Second-order perturbation theory made rigorous: a lower bound on the ¹D° energy of Br²⁹⁺

In Br²⁹⁺, N = 6 electrons move around a fixed nucleus of charge Z = 35. In atomic units their nonrelativistic Hamiltonian is H = Σ h_i + Σ 1/r_ij, with h = −½∇² − Z/r and the second sum over the 15 pairs. We bound E, the lowest energy with total spin S = 0, orbital angular momentum L = 2 and odd parity, in the continuum and not just in a basis set. H conserves those and the z components of S and L, so we fix them all. States and levels of H always mean those of this sector. Working is shown rounded, but the final bounds have been verified in interval arithmetic from the exact integrals. Bounds on E are rounded outwards, and the windows between them come from the printed numbers. Some other working uses unrounded values, so its last digits may not match, and a number printed as zero may only be small.

Shells and pairs
The levels of h are −Z²/2n², which is −612.5 for the K shell (1s) and −153.125 for the L shell (2s and 2p). Call everything orthogonal to them external, or X. There h ≥ −Z²/18 = −68.1. The lowest occupation of the shells is K²L⁴, with a one-electron energy of −(3/2)Z² = −1837.5. Its only ¹D° term comes from the configuration 1s² 2s 2p³. Call it Φ. Here are the hydrogenic pair states ψ, with the mean number of pairs that Φ has in each. The last column is the squared norm of the part of ψ/r₁₂ in which both electrons are external.
pair | number | ⟨r₁₂⟩ | ⟨1/r₁₂⟩ | both external
1s² ¹S | 1 | 0.06250 | 21.88 | 235
1s2s ¹S | 1/2 | 0.1763 | 8.114 | 44.5
1s2s ³S | 3/2 | 0.1789 | 6.578 | 1.21
1s2p ¹P° | 3/2 | 0.1460 | 9.095 | 23.1
1s2p ³P° | 9/2 | 0.1538 | 7.900 | 5.37
2s² ¹S | 0 | 0.2419 | 5.264 | –
2s2p ¹P° | 3/2 | 0.1922 | 6.699 | 15.7
2s2p ³P° | 3/2 | 0.2545 | 4.648 | 1.95
2p² ¹S | 0 | 0.1952 | 7.588 | –
2p² ³P | 3/2 | 0.2062 | 5.742 | 4.42
2p² ¹D | 3/2 | 0.2018 | 6.480 | 15.7
The pairs 2s² ¹S and 2p² ¹S have the same symmetry. The element between them is 0.05393 for r₁₂.

The upper bound
Summed over the pairs, the repulsion is 21.88 + (1/2)·8.114 + (3/2)·6.578 + (3/2)·9.095 + (9/2)·7.900 + (3/2)·6.699 + (3/2)·4.648 + (3/2)·5.742 + (3/2)·6.480 = 120.3, so the hydrogenic state has the energy −1717.2. With Z − q in place of Z in its orbitals, it has −(3/2)(Z² − q²) + 3.439(Z − q). That is least at q = 1.15, and gives E ≤ −1719.1. Hydrogenic orbitals with the separate charges 34.6 for 1s, 33.3 for 2s and 32.4 for 2p, made orthogonal in order of n, give E ≤ −1720.4.

Floors under the other states
Bazley's inequality says that 1/r₁₂ ≥ Π(Π r₁₂ Π)⁻¹Π for any projector Π on pair states. For each pair we may choose Π according to where the other electrons are, since that commutes with everything that acts on the pair. Take Π to project on the KK, KL or LL pair states, whichever makes the number of K electrons 2. The resulting Hamiltonian conserves the occupation of the shells. With two K electrons, each pair within the K and L shells keeps a repulsion of 1/⟨r₁₂⟩. The exception is 2s² ¹S with 2p² ¹S, whose 2 × 2 matrix has to be inverted. That gives them 4.406 and 5.459, with −1.217 between them. All other pairs keep nothing.

In K²L³X, the K and L electrons must have spin 1/2. Of such terms, 1s² 2s² 2p with 1s² 2p³ ²P° keeps the least repulsion, 16.00 + 5.672 + 3·5.590 + (1/2)·6.852 + (3/2)·6.504 + 4.406 + (1/2)·5.203 + (3/2)·3.930 = 64.5 in 1s² 2s² 2p, likewise 70.6 in 1s² 2p³, and −1.0 between them. The lower eigenvalue of that matrix is 64.4. In the same way, each other occupation that occurs in the sector has a floor under its energy.
occupation | one-electron energy ≥ | lowest term | repulsion kept | floor
K²L³X | −1752.4 | 1s² 2s² 2p with 1s² 2p³ ²P° | 64.4 | −1688.1
K²L²X² | −1667.4 | 1s² 2s² with 1s² 2p² ¹S | 42.6 | −1624.8
KL⁵ | −1378.1 | – | 0 | −1378.1
KL⁴X | −1293.1 | – | 0 | −1293.1
KL³X² | −1208.0 | – | 0 | −1208.0
L⁵X | −833.7 | – | 0 | −833.7
L⁴X² | −748.6 | – | 0 | −748.6
Of the remaining occupations that symmetry doesn't rule out, K²LX³ has the lowest floor, −1555.1.
Φ itself keeps a repulsion of 95.2, for an energy of −1742.3. So far, then, E ≥ −1742.4.

Treating Φ exactly
We needn't give up any repulsion in Φ. Let μ = ⟨Φ|H|Φ⟩ = −1717.2, and let R = (H − μ)Φ be the residual. Divide the states orthogonal to Φ into parts, such that H is at least the operator that equals μ + g_c on part c, and let w_c be the squared norm of R in that part. For a state aΦ + Σ χ_c, completing the square in each χ_c gives
⟨H − μ + x⟩ ≥ x|a|² + Σ [2 Re(a⟨χ_c|R⟩) + (x + g_c)|χ_c|²] ≥ [x − Σ w_c/(x + g_c)]|a|².
So E ≥ μ − x whenever every x + g_c is positive and x ≥ Σ w_c/(x + g_c). This is the Feshbach–Schur, or Löwdin, bound. Each gap g_c is a floor less μ.

Since Φ is an eigenstate of Σ h_i, R is just the part of (Σ 1/r_ij)Φ that is orthogonal to Φ. Its weight in KL³X² is (1/2)·44.5 + (3/2)·1.21 + (3/2)·23.1 + (9/2)·5.37 = 82.9. Its weight in K²L³X can be estimated from the spherical mean Y(r) of the potential that an outer electron feels from the others. The external part of Y times its orbital has a squared norm of ⟨Y²⟩ less the part within K and L, which is 1204 − 1057 = 147 for 2s and 1390 − 1252 = 138 for 2p. That adds up to 560 over the outer electrons, and with exchange and the other moves it is 470. Its whole squared norm is the variance σ² = 996, and the lowest gap is g = 29.1. Temple's inequality would give x = σ²/g = 34.3. Our inequality with a single part needs x(x + 29.1) = 996, or x = 20.2. But not all of R lies at the lowest floor. With one part for each occupation, x = 12.6:
part | weight w | gap g | w/(x + g)
K²L³X | 470 | 29.1 | 11.3
K²L²X² | 56.7 | 92.4 | 0.5
KL⁵ | 32.3 | 339.0 | 0.1
KL⁴X | 112 | 424.1 | 0.3
KL³X² | 82.9 | 509.2 | 0.2
L⁵X | 7.66 | 883.5 | 0.0
L⁴X² | 235 | 968.5 | 0.2

Step 1
We can divide a part further by the hydrogenic shell n of its external electrons, counting the continuum as n = ∞. Beyond shell n, each has h ≥ −Z²/2(n + 1)². At each step we try separating the next shell wherever we can, as far as n = 4 for one external electron and n = 3 for two.

Fixing the angular momentum l of a lone external electron fixes the parity of the others and limits their L, which can rule out their lowest term. In each part of K²L³X that isn't yet divided by l, we try separating the l with the most weight among those that would raise the floor.

The Hamiltonian H′ behind the floors discards D = H − H′ ≥ 0, whose mean in Φ is Δ = 120.3 − 95.2 = 25.2. With P = |Φ⟩⟨Φ|, our bound amounts to dropping (1 − P)D(1 − P). If we drop (1 − τP)D(1 − τP) instead, R is multiplied by τ, and Φ loses (1 − τ)²Δ. Writing s = Σ w_c/(x + g_c), the condition becomes x ≥ (1 − τ)²Δ + τ²s, which at the best τ is x ≥ sΔ/(s + Δ).

Of the seven divisions that we try, we list the best two.
try | x falls by
separate n = 3 in K²L³X | 2.7
separate l = 1 in K²L³X | 0.4
use the discarded repulsion | 3.7
So we use the discarded repulsion. Then x = 8.9, with s = 13.7.

Step 2
Of the seven divisions that we try, we list the best three.
try | x falls by
separate n = 3 in K²L³X | 1.5
separate l = 1 in K²L³X | 0.2
separate n = 3 in K²L²X² | 0.1
So we separate n = 3 in K²L³X. Then x = 7.4, with:
part | weight w | gap g | w/(x + g)
K²L³X with n = 3 for X | 159 | 29.1 | 4.4
K²L³X with n ≥ 4 for X | 311 | 58.9 | 4.7

Step 3
The floors don't need any repulsion in Φ. So where Π would put a pair's electron back in the L shell to make K²L⁴, we can instead project on pairs with that electron in shell n = 3. The largest eigenvalue of r₁₂ is under 13.62/Z with a K partner and 16.81/Z with an L partner, so that shell's floor in K²L³X rises by 35(2/13.62 + 3/16.81) = 11.4. But Φ then keeps only its KK repulsion, so Δ grows to 104.3.

Of the eight divisions that we try, we list the best three.
try | x falls by
separate l = 1 in K²L³X with n = 3 for X | 0.1
separate n = 4 in K²L³X | 0.3
separate n = 3 in K²L²X² | 0.1
let the n = 3 electron of K²L³X feel the repulsion | −1.1
So we separate n = 4 in K²L³X. Then x = 7.0, with:
part | weight w | gap g | w/(x + g)
K²L³X with n = 4 for X | 44.9 | 58.9 | 0.7
K²L³X with n ≥ 5 for X | 266 | 72.6 | 3.3

Step 4
Of the eight divisions that we try, we list the best three.
try | x falls by
separate l = 1 in K²L³X with n = 3 for X | 0.1
separate l = 1 in K²L³X with n ≥ 5 for X | 0.0
separate n = 3 in K²L²X² | 0.1
let the n = 3 electron of K²L³X feel the repulsion | −0.9
We keep a try only if it lowers x by at least 0.2, before rounding. Here none does, so we stop.

The proof
Take x = 7.1. The lowest gap of any state is 29.1, so every x + g_c is positive, and Σ w_c/(x + g_c) = 159.47/36.187 + 44.942/65.961 + 265.75/79.743 + 56.725/99.455 + 32.268/346.13 + 111.96/431.20 + 82.945/516.26 + 7.6565/890.57 + 234.69/975.64 = 9.75. With Δ = 25.18, that makes sΔ/(s + Δ) = 7.03 ≤ x. So E ≥ μ − 7.1, with μ ≥ −1717.2.

Result
−1724.3 ≤ E ≤ −1720.4. The window of 3.9 is 3.2% of the hydrogenic state's repulsion, where Bazley's inequality alone left 22.0. For comparison, we try the hydrogenic states of eight other terms, each at its best q. Two come out below our window, and the higher of those is 1s² 2s² 2p² with 1s² 2p⁴ ¹D. It has a repulsion of 3.280Z, so with q = 1.09 its energy is at most −1724.4. That proves that the lowest ¹D° state lies at least 0.1 above the lowest ¹D state.